When do the charges 1 and −2 bind the state (0,0,2)?

An electron in ℝ³ has H = −½Δ − 1/r_A + 2/r_B in atomic units, with A and B fixed R apart. In ξ = (r_A+r_B)/R and η = (r_B−r_A)/R, that state has axial angular momentum m = 2, no node in ξ and no node in η. We enclose the critical distance R* beyond which its energy E is negative.

Bounds are rounded outwards (lower ones down, upper ones up). Gaps and percentages come from the printed bounds, and the last table's shares are rounded down.

Far apart it is A's n = 3 parabolic state with n₁ = 0 and n₂ = 0, and E ≈ −1/18 + 2/R, whose first two terms cancel at R = 36. By scaling, a level once bound stays so as R grows. At zero energy, 2r_Ar_B·H splits into X = −∂(ξ²−1)∂ + 4/(ξ²−1) + Rξ and Y = −∂(1−η²)∂ + 4/(1−η²) − 3Rη. The state is bound exactly when X's lowest eigenvalue α and Y's lowest β have α + β < 0.
Put κ² = 2R and x = κ(ξ−1). Expand in Laguerre functions, f = x e^(−x/2) Σ cₖLₖ⁽²⁾(x), whose squared norms go as the binomials C(k+2,2). X is the diagonal κ(2k+3) + κ²/2 + ¼, plus D†D with D = x d/dx + ½, minus 2κ/(x+2κ). D†D is a sum of squares, Σ ¼C(k+2,2)[k·cₖ₋₁ − (k+3)cₖ₊₁]². The last term is −1 plus more squares, since f²x/(x+2κ) is the minimum of (f−d)² + xd²/(2κ) over a second series d with coefficients dₖ. On series Σ (2l+1)uₗPₗ⁽²⁾(η) of associated Legendre functions, Y has the form Σ C(l+2,4)[(2l+1)(l²+l−3R)uₗ² + 3R(l+3)(uₗ−uₗ₊₁)²]. Dropping squares lowers every eigenvalue, setting coefficients to zero raises it, and the negative pivots of Gaussian elimination count a form's negative eigenvalues. Forms are shown rounded, but their pivots come from the exact ones.

Take κ = 8, so R = 32, and drop the squares that reach k ≥ 3 or l ≥ 10. X − 55 leaves a tail ≥ 48.2 and
0.25c₀² + 48.75c₁² + 193.5c₂² + 0.25(3c₁)² + 0.75(c₀ − 4c₂)² + (c₀ − d₀)² + 3(c₁ − d₁)² + 6(c₂ − d₂)² + 0.1875(d₀ − d₁)² + 0.75(d₁ − d₂)²,
with the pivots 1.19 (d₀), 1.16 (c₀), 3.89 (d₁), 51.7 (c₁), 6.60 (d₂), 198 (c₂), so α ≥ 55. Y + 55 leaves a tail ≥ 69.0 and this matrix:
l | diagonal | to l+1 | pivot
2 | 305 | −480 | 305
3 | 2345 | −2880 | 1590
4 | 10125 | −10080 | 4907
5 | 32725 | −26880 | 12019
6 | 88270 | −60480 | 28153
7 | 209790 | −120960 | 79863
8 | 453390 | −221760 | 270185
9 | 528990 | – | 346976
With no negative pivot, β ≥ −55, so R* ≥ 32.

Take κ = 8.4, so R = 35.28, and zero the coefficients with k ≥ 3 or l ≥ 10. X − 61 leaves the form
−1.27c₀² + 46.59c₁² + 194.0c₂² + 0.25(3c₁)² + 0.75(c₀ − 4c₂)² + 1.5(2c₁)² + 2.5(3c₂)² + (c₀ − d₀)² + 3(c₁ − d₁)² + 6(c₂ − d₂)² + 0.1786(d₀ − d₁)² + 0.7143(d₁ − d₂)² + 1.786d₂²,
with the pivots 1.18 (d₀), −0.368 (c₀), 3.93 (d₁), 55.5 (c₁), 8.36 (d₂), 255 (c₂), so α < 61. Y + 61 leaves this matrix:
l | diagonal | to l+1 | pivot
2 | 335 | −529.2 | 335
3 | 2555 | −3175 | 1719
4 | 10935 | −11113 | 5070
5 | 35035 | −29635 | 10676
6 | 93730 | −66679 | 11465
7 | 221130 | −133358 | −166654
8 | 474810 | −244490 | 581525
9 | 946770 | – | 843979
With one negative pivot, β < −61, so R* < 35.28.

With R tuned, longer cuts close in on R*:
Laguerre terms | Legendre terms | R* ≥ | R* < | gap/R* | time
2 | 2 | 12 | 1135 | 3324% | 20 ms
2 | 4 | 22.2 | 40.8 | 55% | 20 ms
2 | 6 | 30.9 | 34.3 | 10% | 20 ms
3 | 8 | 33.732 | 33.799 | 0.20% | 20 ms
3 | 10 | 33.7846 | 33.7900 | 0.016% | 20 ms
4 | 10 | 33.7851 | 33.7899 | 0.014% | 30 ms
6 | 10 | 33.78912 | 33.78958 | 0.0014% | 40 ms
6 | 12 | 33.789476 | 33.789516 | 0.00012% | 40 ms
9 | 12 | 33.7895106 | 33.7895118 | 3.6×10⁻⁶% | 60 ms
The estimate 36 was 6.5% too large.

Past 33.8, separation at E < 0 encloses the energy:
R | E | share of −1/18, at least | large-R series
37 | [−0.00418, −0.00417] | 7.5% | −0.00150
44 | [−0.0116, −0.0115] | 20% | −0.0101
54 | [−0.0193, −0.0192] | 34% | −0.0185
68 | [−0.0265, −0.0264] | 47% | −0.0261
100 | [−0.0357, −0.0356] | 64% | −0.0356
170 | [−0.0439, −0.0438] | 78% | −0.0438